Temple and Schur bounds for Cr₃Fe as a centred triangle

Site 1 is Fe³⁺ (s = 5/2); sites 2, 3, 4 are Cr³⁺ (s = 3/2). H = Σ J Sᵢ·Sⱼ over 6 bonds (model values, cm⁻¹):
J = 5 on 3–4
J = 4 on 2–4
J = −4 on 1–2, 1–3, 1–4
J = 3 on 2–3
Bound E(S), the lowest energy of total spin S, and find the ground state's spin.

Bounds are rounded outwards (lower ones down, upper ones up), and the terms of Schur's sum are rounded up. Errors and differences come from the printed numbers.

With S(…) summing spins, H is H₀ = 3 S₂·S₃ + 4 S(2,3)·S₄ − 4 S₁·S(2,3,4) plus V = S₃·S₄. If S(2,3) and S(2,3,4) have spins a and b, H₀ has Kambe's levels ε = −0.5 a(a+1) + 4 b(b+1) − 2 S(S+1) − 1.25. Also S₃·S₄ ≥ −(3/2)×(3/2 + 1) = −3.75.

By Weyl, a sector's nth level is at least its nth ε − 3.75; ρ is this bound for n = 2. Its first Kambe state has ⟨H⟩ = η ≥ E, where each bond of V adds J × projection factors × the dot product of the groups it joins. V's squared elements w to other states follow from 6j symbols, and only nonzero ones are listed. Temple gives E ≥ η − Σw/(ρ − η) if η < ρ. The Schur complement gives E ≥ L if L < ρ and Σ w/(ε − 3.75 − L) ≤ η − L.

S = 4, 10 multiplets: (a, b) = (3, 3/2) at ε = −32.25, (2, 3/2) at −29.25, (1, 3/2) at −27.25, (0, 3/2) at −26.25, …
  η = −32.25 + 1×(1/2)×(−6) = −35.25, and ρ = −33.
  To (2, 3/2) at −29.25: w = 63/80 = 0.7875
  Temple: E ≥ −35.25 − 0.7875/2.25 ≥ −35.600.
  Schur: L = −35.558 works, as 0.7875/2.558 ≤ 0.3079 ≤ 0.308.

S = 5, 6 multiplets: (a, b) = (3, 5/2) at ε = −32.25, (2, 5/2) at −29.25, (1, 5/2) at −27.25, (3, 7/2) at −4.25, …
  η = −32.25 + 1×(1/2)×(−7/2) = −34, and ρ = −33.
  To (2, 5/2) at −29.25: w = 8/5 = 1.6
  Temple: E ≥ −34 − 1.6/1 ≥ −35.600.
  Schur: L = −34.861 works, as 1.6/1.861 ≤ 0.8598 ≤ 0.861.

Diagonalization certifies −35.431182 ≤ E(4) ≤ −35.431181. Errors from that upper end, relative to η − E ≈ −35.25 + 35.431181 = 0.181181, with Schur and Ritz keeping the lowest Kambe states exactly:
  Weyl: ≥ −36 (314%)
  Temple: ≥ −35.600 (93%)
  1 state: ≥ −35.558 (70%), ≤ −35.25 (100%)
  2 states: ≥ −35.4398 (4.8%), ≤ −35.418 (7.3%)
  3 states: ≥ −35.43188 (0.39%), ≤ −35.43029 (0.49%)
  5 states: ≥ −35.431182 (<0.01%), ≤ −35.431181 (<0.01%)
Second-order perturbation theory, −35.25 − 0.7875/3 ≈ −35.513, is too low by 45% of η − E.

For other spins Weyl gives E(6) ≥ −32 from (3, 7/2), E(3) ≥ −29 from (2, 1/2), E(7) ≥ −24 from (3, 9/2), and no less for the rest. So S = 4 is lowest, by between −34.861 + 35.431181 = 0.570181 and −34 + 35.431182 = 1.431182 cm⁻¹.